Which of these steps are valid? Checking proposed lower bounds for the ²S energy of Mo³³⁺

In Mo³³⁺, N = 9 electrons move around a fixed nucleus of charge Z = 42. In atomic units their nonrelativistic Hamiltonian is H = Σ h_i + Σ 1/r_ij, with h = −½∇² − Z/r and the second sum over the 36 pairs. We bound E, the lowest energy with total spin S = 1/2, orbital angular momentum L = 0 and even parity, in the continuum and not just in a basis set. H conserves those and the z components of S and L, so we fix them all. States and levels of H always mean those of this sector. Working is shown rounded, but the final bounds have been verified in interval arithmetic from the exact integrals. Bounds on E are rounded outwards, and other bounds may be too. Some working uses unrounded values, so its last digits may not match, and a number printed as zero may only be small.

Shells and pairs
The levels of h are −Z²/2n², which is −882 for the K shell (1s) and −220.5 for the L shell (2s and 2p). Call everything orthogonal to them external, or X. There h ≥ −Z²/18 = −98.0. The lowest occupation of the shells is K²L⁷, with a one-electron energy of −(15/8)Z² = −3307.5. Its only ²S term comes from the configuration 1s² 2s 2p⁶. Call it Φ. Here are the hydrogenic pair states, with the mean number of pairs that Φ has in each.
pair | number | ⟨r₁₂⟩ | ⟨1/r₁₂⟩
1s² ¹S | 1 | 0.05208 | 26.25
1s2s ¹S | 1/2 | 0.1469 | 9.737
1s2s ³S | 3/2 | 0.1491 | 7.893
1s2p ¹P° | 3 | 0.1216 | 10.91
1s2p ³P° | 9 | 0.1281 | 9.481
2s² ¹S | 0 | 0.2015 | 6.316
2s2p ¹P° | 3/2 | 0.1602 | 8.039
2s2p ³P° | 9/2 | 0.2121 | 5.578
2p² ¹S | 1 | 0.1627 | 9.105
2p² ³P | 9 | 0.1719 | 6.891
2p² ¹D | 5 | 0.1682 | 7.777
The pairs 2s² ¹S and 2p² ¹S have the same symmetry. The element between them is 0.04494 for r₁₂.

The upper bound
Summed over the pairs, the repulsion is 26.25 + (1/2)·9.737 + (3/2)·7.893 + 3·10.91 + 9·9.481 + (3/2)·8.039 + (9/2)·5.578 + 9.105 + 9·6.891 + 5·7.777 = 308.2, so the hydrogenic state has the energy −2999.3. With Z − q in place of Z in its orbitals, it has −(15/8)(Z² − q²) + 7.338(Z − q). That is least at q = 1.96, and gives E ≤ −3006.4. Hydrogenic orbitals with the separate charges 41.6 for 1s, 39.8 for 2s and 38.3 for 2p, made orthogonal in order of n, give E ≤ −3010.6.

A valid lower bound to start from
Bazley's inequality says that 1/r₁₂ ≥ Π(Π r₁₂ Π)⁻¹Π for any projector Π on pair states. For each pair we may choose Π according to where the other electrons are, since that commutes with everything that acts on the pair. Take Π to project on the KK, KL or LL pair states, whichever makes the number of K electrons 2. The resulting Hamiltonian conserves the occupation of the shells. With two K electrons, each pair within the K and L shells keeps a repulsion of 1/⟨r₁₂⟩. The exception is 2s² ¹S with 2p² ¹S, whose 2 × 2 matrix has to be inverted. That gives them 5.287 and 6.551, with −1.461 between them. All other pairs keep nothing.

Φ keeps a repulsion of 19.20 + (1/2)·6.807 + (3/2)·6.708 + 3·8.222 + 9·7.805 + (3/2)·6.244 + (9/2)·4.716 + 6.551 + 9·5.818 + 5·5.946 = 246.8, which gives an energy of −3060.7. Each other occupation that occurs in the sector has a floor under its energy.
occupation | one-electron energy ≥ | lowest term | repulsion kept | floor
K²L⁶X | −3185.0 | 1s² 2s² 2p⁴ ³P | 190.8 | −2994.2
K²L⁵X² | −3062.5 | 1s² 2s² 2p³ ⁴S° | 146.9 | −2915.6
Of the remaining occupations that symmetry doesn't rule out, K²L⁴X³ has the lowest floor, −2830.8.
So −3060.7 ≤ E ≤ −3010.6. Here, as exercises, are some proposals for other steps that a proof might take. We set them knowing the answers, and any of them may be wrong on purpose. An operator inequality has to hold in every state, so one test function can refute it, but only an argument can confirm it.

Proposal 1
Keep part of the repulsion in all the other pair states too. With ψ = 1s² ¹S, V = 1/r₁₂ and Q = 1 − |ψ⟩⟨ψ|, use V ≥ 11.7|ψ⟩⟨ψ| + 0.4QVQ.
Check: Bazley's loss Δ = 26.25 − 1/0.05208 = 7.05 is a Schur complement: it is what the coupling QVψ costs when all of QVQ is there to resist it. With only 0.6 of QVQ left, the cost is Δ/0.6 = 11.8, and it is reached by f = [1 + c(r₁₂ − ⟨r₁₂⟩)]ψ with c = 1/(0.6⟨r₁₂⟩) = 32.0. So ψ can keep up to 14.50, and the step is valid.

Proposal 2
Bound the repulsion from above by the kinetic energy, so as to control a term of the wrong sign. For singlet pairs such as 1s2s ¹S, use 1/r₁₂ ≤ 0.024(−½∇₁² − ½∇₂²) + 5.2.
Check: In that state the two sides are 9.74 and 31.7. The pair's kinetic energy is that of its centre of mass, which can be as small as we like, plus −∇² in the relative position. A singlet's relative motion has even angular momentum, at least l = 0. So we need the lowest such level of the hydrogenic operator −0.024∇² − 1/r, which is −1/(4·0.024) = −10.4, to be at least −5.2. The step is false.

Proposal 3
Use a mean field. Let σ be 1/3 of the spherically averaged density of Φ, and U its potential. Since Coulomb energies are positive, Σ 1/r_ij ≥ Σ U(r_i) − ½∫σU.
Check: The whole density has the classical energy J = 374. So in Φ the right side has the mean (2·1/3 − 1/9)J = 208, and the left side 308. That looks fine. But put one electron at the nucleus, where U = 52.5, and the others far away and far apart. The left side tends to 0, and the right side to 52.5 − 41.5 = 11.0. So the step is false. The positive quantity includes each electron's energy with itself, which is infinite for a point. Onsager's repair spreads each electron over a sphere of radius a, averages U over it, and subtracts N/2a.

Proposal 4
Let the pair state ψ = 2s2p ¹P° keep more, at the price of an attraction in every other pair state: 1/r₁₂ ≥ 6.43|ψ⟩⟨ψ| − κ(1 − |ψ⟩⟨ψ|), with κ = 6.
Check: This gives up 8.039 − 6.43 = 1.61 in ψ. Test it on f = [1 + c(r₁₂ − ⟨r₁₂⟩)]ψ, which keeps the electrons further apart and has ⟨ψ|f⟩ = 1. With u = ⟨r₁₂⟩⟨1/r₁₂⟩ − 1 = 0.288, its repulsion is ⟨1/r₁₂⟩ − 2cu + c²u⟨r₁₂⟩, and its weight outside ψ is c² times the variance of r₁₂, which is 0.00496. At the worst c, 3.79, we find that ψ must give up at least 0.288²/(0.288·0.160 + 6·0.00496) = 1.09. The step passes that test, but a test is no proof. For a sufficient condition, the Schur complement shows that it is enough to give up 1/(1/Δ + κ/σ²), where Δ = ⟨1/r₁₂⟩ − 1/⟨r₁₂⟩ = 1.80 and σ² = 38.3 is the variance of 1/r₁₂. That comes to 1.40, so the step is valid.

Proposal 5
Suppose that an outer electron feels the screening potential 5.6/(r + 0.018). Make its levels exactly solvable, with 5.6/(r + 0.018) ≥ 3.4/r − 0.021/r².
Check: Multiplied by r²(r + 0.018), this says that 2.20r² − 0.0402r + 0.000378 ≥ 0. That needs 0.0402 to be at most 2√(2.20·0.000378) = 0.0577. So the step is valid. The last term lowers (l + ½)² by 0.042, to 2.21 for l = 1. So the 2p level is at least −(42 − 3.4)²/2(0.5 + √2.21)², or −189.

Proposal 6
Use Onsager's inequality, Σ 1/r_ij ≥ Σ (w∗σ)(r_i) − ½∫σ(w∗σ) − Nw(0)/2 for any charge σ, with w(r) = (1 − r/0.232)/0.058 for r < 0.232, and 0 beyond.
Check: This w is at most 1/r. The argument also needs the w-energy of the electrons minus σ to be nonnegative, so the Fourier transform of w must be nonnegative. Its transform is a positive multiple of (2 − 2 cos u − u sin u)/u⁴, where u = 0.232k. That is negative at k = 33, so the argument is false.

Proposal 7
Replace the repulsion by a simpler function, with 1/r₁₂ ≥ 23 exp(−7.7r₁₂).
Check: The function exp(7.7r)/r is least at r = 1/7.7, where it is 7.7e = 20.9. That has to be at least 23, so the step is false. Summed over the pairs of Φ, the right side has the mean 23·12.5 = 287, against the 247 that Bazley's inequality keeps.